One electron in F₂H₂¹⁹⁺, with neighbouring nuclei 0.5 bohr apart

Nuclei of charges 9, 1, 9 and 1 are fixed in order round a square of side 0.5 bohr. In atomic units and in the continuum, an electron has h = −∇²/2 − Σ Zₖ/rₖ. Bound its lowest level E.

Final and intermediate bounds are rounded outwards (lower ones down, upper ones up), with their coefficients rounded in the safe direction and distances between nuclei down. Gaps come from the printed bounds.

1. The united atom. With kinetic shares 9/20, 1/20, 9/20, 1/20, h is an average of atoms of charge 20, so E ≥ −20²/2 = −200.

2. One function on each nucleus. With K = (κ² − ∇²)/2, each 1/rₖ is K/κ on e^(−κrₖ) and at most K/(2κ) on its K-orthogonal complement (Coulomb Sturmians). In K's inner product their normalized overlap is S = (1 + κd)e^(−κd) at distance d. So h's nth level is at least −κ²/2 if Σ Zₖ + λₙ ≤ 2κ, where λₙ is the nth largest eigenvalue of SₖₗZₗ.
At κ = 14.6, S is at most 0.0057 (d = 0.5) and 0.0004 (d = 0.5√2), and λ₁ is at most the largest row sum with the weights 1, 0.013, 1, 0.013:
nuclei 1 and 3: 9 + 0.026·0.0057 + 9·0.0004 ≤ 9.004
nuclei 2 and 4: 1 + (18·0.0057 + 0.013·0.0004)/0.013 ≤ 8.893
As 20 + 9.004 ≤ 2·14.6, E ≥ −14.6²/2 = −106.58.

3. A ball around each nucleus. For any vector field F, −∇² ≥ div F − F². Take F outward, of size Z(1 − x²) with x = r/a, in disjoint balls of radius a, and zero outside. In a ball that leaves the potential −W, with W ≤ Z²(1 − x²)²/2 + 2Zx/a + Σ Zₖ/(dₖ − ax), summed over the other nuclei at distances dₖ. That sum is convex, so it lies below its chord. The resulting quartic is convex for x ≥ 0.6, and below that x² − x⁴/2 ≥ 0.82x². Outside the balls the attraction is harmonic, so it peaks on a surface, where it's below W. Hence E ≥ −max W.
Nuclei 1 and 3, a = 0.35: the chord runs from 2/0.5 + 9/0.7071 ≤ 16.73 to 2/0.15 + 9/0.3571 ≤ 38.54, so
W ≤ 57.23 + 73.24x − 81x² + 81x⁴/2 ≤ max(57.23 + 73.24²/(4·66.42), 89.97) = 89.97.
Nuclei 2 and 4, a = 0.15: the chord runs from 18/0.5 + 1/0.7071 ≤ 37.42 to 18/0.35 + 1/0.5571 ≤ 53.23, so
W ≤ 37.92 + 29.15x − x² + x⁴/2 ≤ max(37.92 + 0.6·29.15 − 0.36·0.82, 66.57) = 66.57.
So E ≥ −89.97.

4. A trial state. Put e^(−s) at nucleus 1, with s = 9r. Its kinetic energy is (1/2)·9², and its potential is 9·v(s), with v = 1/s − (1/s + 1)e^(−2s).
Charge 9 at the centre: v = 1.
Charge 2 at distance 0.5: s = 4.5 and v ≥ 0.22207.
Charge 9 at distance 0.5√2: s ≤ 6.3640 and v ≥ 0.15713.
So E ≤ (1/2)·9² − 9·(9 + 2·0.22207 + 9·0.15713) ≤ −57.22.

Result: −89.97 ≤ E ≤ −57.22. Relative to the trial state's total binding, 57.22, the gaps are 250% (united atom), 86.3% (Sturmians) and 57.2% (balls). The nuclei repel by 36/0.5 + 82/(0.5√2) ≥ 187.96, so the total is at least 97.99, above the −81/2 of separated nuclei.

Second case. Nuclei of charges 9, 1, 9 and 1 are fixed in order round a square of side 1.65 bohr.

1. The united atom. As in the last case.

2. A ball around each nucleus.
Nuclei 1 and 3, a = 1.155: the chord runs from 2/1.65 + 9/2.333 ≤ 5.070 to 2/0.495 + 9/1.178 ≤ 11.69, so
W ≤ 45.57 + 22.21x − 81x² + 81x⁴/2 ≤ max(45.57 + 22.21²/(4·66.42), 27.28) ≤ 47.43.
Nuclei 2 and 4, a = 0.495: the chord runs from 18/1.65 + 1/2.333 ≤ 11.34 to 18/1.155 + 1/1.838 ≤ 16.13, so
W ≤ 11.84 + 8.831x − x² + x⁴/2 ≤ max(11.84 + 0.6·8.831 − 0.36·0.82, 20.171) ≤ 20.18.
So E ≥ −47.43.

3. A trial state. Put e^(−s) at nucleus 1, with s = 9r. Its kinetic energy is (1/2)·9², and its potential is 9·v(s), with v = 1/s − (1/s + 1)e^(−2s).
Charge 9 at the centre: v = 1.
Charge 2 at distance 1.65: s = 14.85 and v ≥ 0.067340.
Charge 9 at distance 1.65√2: s ≤ 21.002 and v ≥ 0.047614.
So E ≤ (1/2)·9² − 9·(9 + 2·0.067340 + 9·0.047614) ≤ −45.56.

Result: −47.43 ≤ E ≤ −45.56. Relative to the trial state's total binding, 45.56, the gaps are 339% (united atom) and 4.1% (balls). The nuclei repel by 36/1.65 + 82/(1.65√2) ≥ 56.95, so the total is at least 9.52, above the −81/2 of separated nuclei.

Third case. Nuclei of charges 9, 1, 9 and 1 are fixed in order round a square of side 2 bohr.

1. The united atom. As in the last case.

2. A ball around each nucleus.
Nuclei 1 and 3, a = 1.4: the chord runs from 2/2 + 9/2.828 ≤ 4.183 to 2/0.6 + 9/1.428 ≤ 9.636, so
W ≤ 44.683 + 18.32x − 81x² + 81x⁴/2 ≤ max(44.683 + 18.32²/(4·66.42), 22.503) ≤ 45.95.
Nuclei 2 and 4, a = 0.6: the chord runs from 18/2 + 1/2.828 ≤ 9.354 to 18/1.4 + 1/2.228 ≤ 13.31, so
W ≤ 9.854 + 7.290x − x² + x⁴/2 ≤ max(9.854 + 0.6·7.290 − 0.36·0.82, 16.644) ≤ 16.65.
So E ≥ −45.95.

3. A trial state. Put e^(−s) at nucleus 1, with s = 9r. Its kinetic energy is (1/2)·9², and its potential is 9·v(s), with v = 1/s − (1/s + 1)e^(−2s).
Charge 9 at the centre: v = 1.
Charge 2 at distance 2: s = 18 and v ≥ 0.055555.
Charge 9 at distance 2√2: s ≤ 25.456 and v ≥ 0.039283.
So E ≤ (1/2)·9² − 9·(9 + 2·0.055555 + 9·0.039283) ≤ −44.68.

Result: −45.95 ≤ E ≤ −44.68. Relative to the trial state's total binding, 44.68, the gaps are 348% (united atom) and 2.8% (balls). The nuclei repel by 36/2 + 82/(2√2) ≥ 46.99, so the total is at least 1.04, above the −81/2 of separated nuclei.